Completing the square for a sech-type well on the line

(a) A particle on the line has H = −d²/dx² + V with V = −6 sech²x − 12 sech⁶x (ħ²/2m = 1). E₀ is its lowest energy. Bound E₀ from below by factorizing H, and from above by a trial state.
(b) As in (a), with V = −10 sech²x − 12 sech⁶x.
(c) As in (a), with V = −16 sech²x − 12 sech⁶x.

Bounds are rounded outwards (lower ones down, upper ones up). Gaps, and the percentages by which bounds miss, come from the rounded numbers as printed.

(a) The ground state has no node, so work among even states. Put y = sech²x ∈ (0, 1], so that y′ = −2y tanh x, tanh²x = 1 − y and V = −6y − 12y³.

For real W(x), integrating ‖ψ′ + Wψ‖² by parts gives H = A†A + U, with A = d/dx + W and U = V + W′ − W². As A†A ≥ 0, E₀ ≥ inf U, and a number lies under U if the difference can be written with no negative term.

With W = ay tanh x, U = −(2a + 6)y + (3a − a²)y² + (a² − 12)y³, and inf U is largest near a = 5.13. For W = 5y tanh x,
  W′ = 15y² − 10y and W² = 25y² − 25y³
  U = −16y − 10y² + 13y³
  U + 327/25 = 327/25 − 16y − 10y² + 13y³ = (y − 19/20)²(1991/560 + 13y) + (6241/560)(y − 1487/1580)² ≥ 0
so E₀ ≥ −327/25 = −13.08.

Upper bound. The mean energy of any trial state is at least E₀. The state ψ = (sech x)^a has ⟨yⁿ⁺¹⟩/⟨yⁿ⟩ = 2(a + n)/(2a + 2n + 1), and kinetic energy a²/(2a + 1). So ⟨H⟩ = a²/(2a + 1) − 12a/(2a + 1) − 96a(a + 1)(a + 2)/((2a + 1)(2a + 3)(2a + 5)), which has a minimum near a = 4.90, and a = 5 gives E₀ ≤ 25/11 − 60/11 − 1344/143 = −1799/143 < −12.58.

So −13.08 ≤ E₀ ≤ −12.58, a gap of 9.2% of the zero-point energy (5.41). Numerically (uncertified) E₀ ≈ −12.592. On the same scale the lower bound misses it by 9.0%, and the upper by 0.22%. In the numerical state, ⟨A†A⟩ makes up 27% of E₀ + 327/25 and ⟨U + 327/25⟩ the other 73%.

(b) Put y = sech²x ∈ (0, 1], so that y′ = −2y tanh x, tanh²x = 1 − y and V = −10y − 12y³.

With W = ay tanh x, U = −(2a + 10)y + (3a − a²)y² + (a² − 12)y³, and inf U is largest near a = 5.47. For W = (11y/2) tanh x,
  W′ = 33y²/2 − 11y and W² = 121y²/4 − 121y³/4
  U = −21y − 55y²/4 + 73y³/4
  U + 84/5 = 84/5 − 21y − 55y²/4 + 73y³/4 = (y − 11/12)²(473/24 + 73y/4) + (4139/17280 − 13y/64) ≥ 0
so E₀ ≥ −84/5 = −16.8.

With W = (a + by + ky²) tanh x, U = −a² + (a² − 2ab + a − 2b − 10)y + (2ab − 2ak − b² + 3b − 4k)y² + (2ak + b² − 2bk + 5k − 12)y³ + (2bk − k²)y⁴ + k²y⁵, and inf U is largest near a = 3.94, b = 1.33 and k = 0.503. For W = (59/15 + 4y/3 + y²/2) tanh x,
  W′ = 19y/15 + 2y² + 5y³/2 and W² = 3481/225 − 1121y/225 − 43y²/9 − 197y³/45 − 13y⁴/12 − y⁵/4
  U = −3481/225 − 844y/225 + 61y²/9 − 461y³/90 + 13y⁴/12 + y⁵/4
  U + 8117/500 = (y − 19/20)²[(y − 2/3)²(1801/960 + y/4) + 61/27000 + 47y/14400 + y²/64] + (6679/800000 − 3197y/384000) ≥ 0
so E₀ ≥ −8117/500 = −16.234.

Upper bound. The state ψ = (sech x)^a has ⟨yⁿ⁺¹⟩/⟨yⁿ⟩ = 2(a + n)/(2a + 2n + 1), and kinetic energy a²/(2a + 1). So ⟨H⟩ = a²/(2a + 1) − 20a/(2a + 1) − 96a(a + 1)(a + 2)/((2a + 1)(2a + 3)(2a + 5)), which has a minimum near a = 5.31, and a = 11/2 gives E₀ ≤ 121/48 − 55/6 − 2145/224 = −10901/672 < −16.2217.

A more flexible state does better. Take ψ = (1 + y)φ with φ = (sech x)^(9/2), so that ψ′/φ = (−9/2 − 13y/2) tanh x. Averaging over the normalized φ², ⟨yⁿ⁺¹⟩/⟨yⁿ⟩ = (2n + 9)/(2(n + 5)), so ⟨y⟩ = 9/10, ⟨y²⟩ = 33/40, ⟨y³⟩ = 429/560, ⟨y⁴⟩ = 1287/1792 and ⟨y⁵⟩ = 2431/3584. Then
  norm = ⟨1 + 2y + y²⟩ = 1 + 9/5 + 33/40 = 29/8
  kinetic = ⟨81/4 + 153y/4 − 65y²/4 − 169y³/4⟩ = 81/4 + 1377/40 − 429/32 − 72501/2240 = 19941/2240
  potential = ⟨−10y − 20y² − 22y³ − 24y⁴ − 12y⁵⟩ = −9 − 33/2 − 4719/280 − 3861/224 − 7293/896 = −43347/640
and E₀ ≤ (19941/2240 − 43347/640)/(29/8) < −16.2282.

So −16.2340 ≤ E₀ ≤ −16.2282, a gap of 0.10% of the zero-point energy (5.77). Numerically (uncertified) E₀ ≈ −16.23221. On the same scale the lower bounds −16.8000 and −16.2340 miss it by 9.8% and 0.031%, and the upper bounds −16.2217 and −16.2282 by 0.18% and 0.069%. In the numerical state, and for the last W, ⟨A†A⟩ makes up under 1% of E₀ + 8117/500 and ⟨U + 8117/500⟩ the rest.

(c) Put y = sech²x ∈ (0, 1], so that y′ = −2y tanh x, tanh²x = 1 − y and V = −16y − 12y³.

With W = ay tanh x, U = −(2a + 16)y + (3a − a²)y² + (a² − 12)y³, and inf U is largest near a = 5.95. For W = 6y tanh x,
  W′ = 18y² − 12y and W² = 36y² − 36y³
  U = −28y − 18y² + 24y³
  U + 357/16 = 357/16 − 28y − 18y² + 24y³ = (y − 11/12)²(17 + 24y) + 9(y − 17/18)² ≥ 0
so E₀ ≥ −357/16 > −22.32.

Upper bound. The state ψ = (sech x)^a has ⟨yⁿ⁺¹⟩/⟨yⁿ⟩ = 2(a + n)/(2a + 2n + 1), and kinetic energy a²/(2a + 1). So ⟨H⟩ = a²/(2a + 1) − 32a/(2a + 1) − 96a(a + 1)(a + 2)/((2a + 1)(2a + 3)(2a + 5)), which has a minimum near a = 5.86, and a = 6 gives E₀ ≤ 36/13 − 192/13 − 10752/1105 = −24012/1105 < −21.73.

So −22.32 ≤ E₀ ≤ −21.73, a gap of 9.4% of the zero-point energy (6.26). Numerically (uncertified) E₀ ≈ −21.737. On the same scale the lower bound misses it by 9.3%, and the upper by 0.11%. In the numerical state, ⟨A†A⟩ makes up 22% of E₀ + 357/16 and ⟨U + 357/16⟩ the other 78%.